Bazley against Temple for masses 3, 1 and 50 and charges −1, −1 and 10

In the 3D continuum (ħ = 1), three particles with masses 3, 1 and 50 and charges −1, −1 and 10 have
H = p₁²/6 + p₂²/2 + p₃²/100 + 1/r₁₂ − 10/r₁₃ − 10/r₂₃.
E is the bottom of the spectrum at zero total momentum.

Final and intermediate bounds are rounded outwards (lower ones down, upper ones up), with the masses around a fixed centre rounded up. Gaps come from the printed bounds.

1. Bazley's projection. Since p₃² = (p₁ + p₂)² = 2p₁²/3 − 2p₂² + 3((1/3)p₁ + p₂)², the kinetic energy is at least that of masses 2.89 and 1.05 around a fixed centre. Without 1/r₁₂ the ground state is exp(−28.9r₁₃ − 21r₂₃/2), at −289/2 − 105/2 = −197, and the next level is 315/8 higher. That alone gives E ≥ −197. The bare ground state has ⟨r₁₂⟩ = 3/57.8 + 3/21 − (3·28.9² + 7·28.9·(21/2) + 3·(21/2)²)/(2·39.4³) ≤ 0.1543, so by Cauchy–Schwarz 1/r₁₂ is at least 1/0.1543 times its projector. That lifts this one state and leaves the next level where it is.
E ≥ −197 + min(1/0.1543, 315/8) ≥ −190.520. It also shows that H's second level is at least −157.625.

2. Unscreened exponents. For ψ = exp(−28.3r₁₃ − 9.8r₂₃),
Hψ/ψ = −5714129/30000 − 1/(1500r₁₃) − 0.004/r₂₃ + 1/r₁₂ − 5.5468·cos θ, with θ the angle at 3.
1/r₁₃ has mean and standard deviation 28.3, and 1/r₂₃ has 9.8; cos θ has mean 0 and variance 1/3. These are independent. Particle 2's cloud has the potential 1/r − (9.8 + 1/r)e^(−19.6r), and ⟨1/r₁₂²⟩ = ∫k dk/((1 + k²/3203.56)(1 + k²/384.16))².
⟨1/r₁₂⟩ = 28.3·9.8·(28.3² + 3·28.3·9.8 + 9.8²)/38.1³ ≈ 8.670018
⟨1/r₁₂²⟩ = 2·277.34²·896.93/704.85² − 8·277.34⁴·ln(28.3/9.8)/704.85³ ≈ 134.3933, so Var(1/r₁₂) ≈ 59.2241
⟨1/(r₁₂r₁₃)⟩ = 28.3²·9.8·47.9/38.1² ≈ 258.9909, so their covariance is about 13.6294
⟨1/(r₁₂r₂₃)⟩ = 9.8²·28.3·66.4/38.1² ≈ 124.3245, so their covariance is about 39.3583
⟨cos θ/r₁₂⟩ = 277.34²/38.1³ ≈ 1.39075
H's mean is −5714129/30000 − (1/1500)·28.3 − 0.004·9.8 + 8.670018, between −181.860 and −181.859, so E ≤ −181.859. Its variance, about ((1/1500)·28.3)² + (0.004·9.8)² + 5.5468²/3 + 59.2241 − (1/750)·13.6294 − 0.008·39.3583 − 11.0936·1.39075, is at most 53.73.
Temple's inequality, mean − variance/(second level − mean), gives E ≥ −181.860 − 53.73/(181.859 − 157.625) ≥ −184.078.

3. Screened exponents. For ψ = exp(−28r₁₃ − 9r₂₃),
Hψ/ψ = −10789/60 − 8/(75r₁₃) − 0.82/r₂₃ + 1/r₁₂ − 5.04·cos θ.
1/r₁₃ has mean and standard deviation 28, and 1/r₂₃ has 9.
⟨1/r₁₂⟩ = 28·9·(28² + 3·28·9 + 9²)/37³ ≈ 8.064517
⟨1/r₁₂²⟩ = 2·252²·865/703² − 8·252⁴·ln(28/9)/703³ ≈ 116.9049, so Var(1/r₁₂) ≈ 51.868
⟨1/(r₁₂r₁₃)⟩ = 28²·9·46/37² ≈ 237.0898, so their covariance is about 11.283
⟨1/(r₁₂r₂₃)⟩ = 9²·28·65/37² ≈ 107.6844, so their covariance is about 35.104
⟨cos θ/r₁₂⟩ = 252²/37³ ≈ 1.2537
H's mean is −10789/60 − (8/75)·28 − 0.82·9 + 8.064517, between −182.119 and −182.118, so E ≤ −182.118. Its variance, about ((8/75)·28)² + (0.82·9)² + 5.04²/3 + 51.868 − (16/75)·11.283 − 1.64·35.104 − 10.08·1.2537, is at most 51.11.
Temple's inequality gives E ≥ −182.119 − 51.11/(182.118 − 157.625) ≥ −184.206.

4. Retuned exponents, aimed at Temple's bound. For ψ = exp(−28.3r₁₃ − 9.4r₂₃),
Hψ/ψ = −44773/240 − 1/(1500r₁₃) − 0.412/r₂₃ + 1/r₁₂ − 5.3204·cos θ.
1/r₁₃ has mean and standard deviation 28.3, and 1/r₂₃ has 9.4.
⟨1/r₁₂⟩ = 28.3·9.4·(28.3² + 3·28.3·9.4 + 9.4²)/37.7³ ≈ 8.37693
⟨1/r₁₂²⟩ = 2·266.02²·889.25/712.53² − 8·266.02⁴·ln(28.3/9.4)/712.53³ ≈ 125.838, so Var(1/r₁₂) ≈ 55.665
⟨1/(r₁₂r₁₃)⟩ = 28.3²·9.4·47.1/37.7² ≈ 249.482, so their covariance is about 12.415
⟨1/(r₁₂r₂₃)⟩ = 9.4²·28.3·66/37.7² ≈ 116.119, so their covariance is about 37.376
⟨cos θ/r₁₂⟩ = 266.02²/37.7³ ≈ 1.3207
H's mean is −44773/240 − (1/1500)·28.3 − 0.412·9.4 + 8.37693, between −182.069 and −182.068, so E ≤ −182.068. Its variance, about ((1/1500)·28.3)² + (0.412·9.4)² + 5.3204²/3 + 55.665 − (1/750)·12.415 − 0.824·37.376 − 10.6408·1.3207, is at most 35.24.
Temple's inequality gives E ≥ −182.069 − 35.24/(182.068 − 157.625) ≥ −183.511.

Result: −183.511 ≤ E ≤ −182.118. Relative to the trial state's total binding, 182.118, the gaps are 8.2% (no repulsion), 4.6% (Bazley), 1.1% (Temple, unscreened exponents), 1.1% (Temple, screened exponents) and 0.76% (Temple, retuned exponents). A large basis gives −182.158 (uncertified), 1.353 above the lower bound and 0.04 below the upper. By Eckart's inequality, the ground state's weight in exp(−28r₁₃ − 9r₂₃) is at least (182.118 − 157.625)/(183.511 − 157.625) ≥ 0.946.

Second case. Three particles with masses 3, 1 and 50 and charges −1/2, −1 and 10 have
H = p₁²/6 + p₂²/2 + p₃²/100 + 1/(2r₁₂) − 5/r₁₃ − 10/r₂₃.

1. Bazley's projection. Since p₃² = (p₁ + p₂)² = p₁²/3 − p₂²/2 + (3/2)((2/3)p₁ + p₂)², the kinetic energy is at least that of masses 2.95 and 1.02 around a fixed centre. Without 1/(2r₁₂) the ground state is exp(−59r₁₃/4 − 10.2r₂₃), at −295/8 − 51 = −703/8, and the next level is 885/32 higher. That alone gives E ≥ −87.875. The bare ground state has ⟨r₁₂⟩ = 3/(59/2) + 3/20.4 − (3·(59/4)² + 7·(59/4)·10.2 + 3·10.2²)/(2·24.95³) ≤ 0.1838, so by Cauchy–Schwarz 1/(2r₁₂) is at least (1/2)/0.1838 times its projector.
E ≥ −703/8 + min((1/2)/0.1838, 885/32) ≥ −85.155. It also shows that H's second level is at least −60.219.

2. Unscreened exponents. For ψ = exp(−14.2r₁₃ − 9.8r₂₃),
Hψ/ψ = −317263/3750 + 13/(750r₁₃) − 0.004/r₂₃ + 1/(2r₁₂) − 2.7832·cos θ, with θ the angle at 3.
1/r₁₃ has mean and standard deviation 14.2, and 1/r₂₃ has 9.8; cos θ has mean 0 and variance 1/3. These are independent. Particle 2's cloud has the potential 1/r − (9.8 + 1/r)e^(−19.6r), and ⟨1/r₁₂²⟩ = ∫k dk/((1 + k²/806.56)(1 + k²/384.16))².
⟨1/r₁₂⟩ = 14.2·9.8·(14.2² + 3·14.2·9.8 + 9.8²)/24³ ≈ 7.199195
⟨1/r₁₂²⟩ = 2·139.16²·297.68/105.6² − 8·139.16⁴·ln(14.2/9.8)/105.6³ ≈ 89.04951, so Var(1/r₁₂) ≈ 37.221
⟨1/(r₁₂r₁₃)⟩ = 14.2²·9.8·33.8/24² ≈ 115.9570, so their covariance is about 13.728
⟨1/(r₁₂r₂₃)⟩ = 9.8²·14.2·38.2/24² ≈ 90.44434, so their covariance is about 19.892
⟨cos θ/r₁₂⟩ = 139.16²/24³ ≈ 1.4009
H's mean is −317263/3750 + (13/750)·14.2 − 0.004·9.8 + (1/2)·7.199195, between −80.797 and −80.796, so E ≤ −80.796. Its variance, about ((13/750)·14.2)² + (0.004·9.8)² + 2.7832²/3 + (1/4)·37.221 + (13/750)·13.728 − 0.004·19.892 − 2.7832·1.4009, is at most 8.209.
Temple's inequality, mean − variance/(second level − mean), gives E ≥ −80.797 − 8.209/(80.796 − 60.219) ≥ −81.196.

3. Screened exponents. For ψ = exp(−14r₁₃ − 9.6r₂₃),
Hψ/ψ = −153053/1875 − 4/(75r₁₃) − 0.208/r₂₃ + 1/(2r₁₂) − 2.688·cos θ.
1/r₁₃ has mean and standard deviation 14, and 1/r₂₃ has 9.6.
⟨1/r₁₂⟩ = 14·9.6·(14² + 3·14·9.6 + 9.6²)/23.6³ ≈ 7.06916
⟨1/r₁₂²⟩ = 2·134.4²·288.16/103.84² − 8·134.4⁴·ln(14/9.6)/103.84³ ≈ 85.8812, so Var(1/r₁₂) ≈ 35.908
⟨1/(r₁₂r₁₃)⟩ = 14²·9.6·33.2/23.6² ≈ 112.161, so their covariance is about 13.193
⟨1/(r₁₂r₂₃)⟩ = 9.6²·14·37.6/23.6² ≈ 87.1032, so their covariance is about 19.239
⟨cos θ/r₁₂⟩ = 134.4²/23.6³ ≈ 1.3742
H's mean is −153053/1875 − (4/75)·14 − 0.208·9.6 + (1/2)·7.06916, between −80.838 and −80.837, so E ≤ −80.837. Its variance, about ((4/75)·14)² + (0.208·9.6)² + 2.688²/3 + (1/4)·35.908 − (4/75)·13.193 − 0.208·19.239 − 2.688·1.3742, is at most 7.531.
Temple's inequality gives E ≥ −80.838 − 7.531/(80.837 − 60.219) ≥ −81.204.

4. Retuned exponents, aimed at Temple's bound. For ψ = exp(−14.1r₁₃ − 9.7r₂₃),
Hψ/ψ = −83.109 − 0.018/r₁₃ − 0.106/r₂₃ + 1/(2r₁₂) − 2.7354·cos θ.
1/r₁₃ has mean and standard deviation 14.1, and 1/r₂₃ has 9.7.
⟨1/r₁₂⟩ = 14.1·9.7·(14.1² + 3·14.1·9.7 + 9.7²)/23.8³ ≈ 7.13420
⟨1/r₁₂²⟩ = 2·136.77²·292.9/104.72² − 8·136.77⁴·ln(14.1/9.7)/104.72³ ≈ 87.4587, so Var(1/r₁₂) ≈ 36.562
⟨1/(r₁₂r₁₃)⟩ = 14.1²·9.7·33.5/23.8² ≈ 114.051, so their covariance is about 13.459
⟨1/(r₁₂r₂₃)⟩ = 9.7²·14.1·37.9/23.8² ≈ 88.7663, so their covariance is about 19.565
⟨cos θ/r₁₂⟩ = 136.77²/23.8³ ≈ 1.3876
H's mean is −83.109 − 0.018·14.1 − 0.106·9.7 + (1/2)·7.13420, between −80.824 and −80.823, so E ≤ −80.823. Its variance, about (0.018·14.1)² + (0.106·9.7)² + 2.7354²/3 + (1/4)·36.562 − 0.018·13.459 − 0.106·19.565 − 2.7354·1.3876, is at most 6.645.
Temple's inequality gives E ≥ −80.824 − 6.645/(80.823 − 60.219) ≥ −81.147.

Result: −81.147 ≤ E ≤ −80.837. Relative to the trial state's total binding, 80.837, the gaps are 8.7% (no repulsion), 5.3% (Bazley), 0.44% (Temple, unscreened exponents), 0.45% (Temple, screened exponents) and 0.38% (Temple, retuned exponents). A large basis gives −80.856 (uncertified). By Eckart's inequality, the ground state's weight in exp(−14r₁₃ − 9.6r₂₃) is at least (80.837 − 60.219)/(81.147 − 60.219) ≥ 0.985.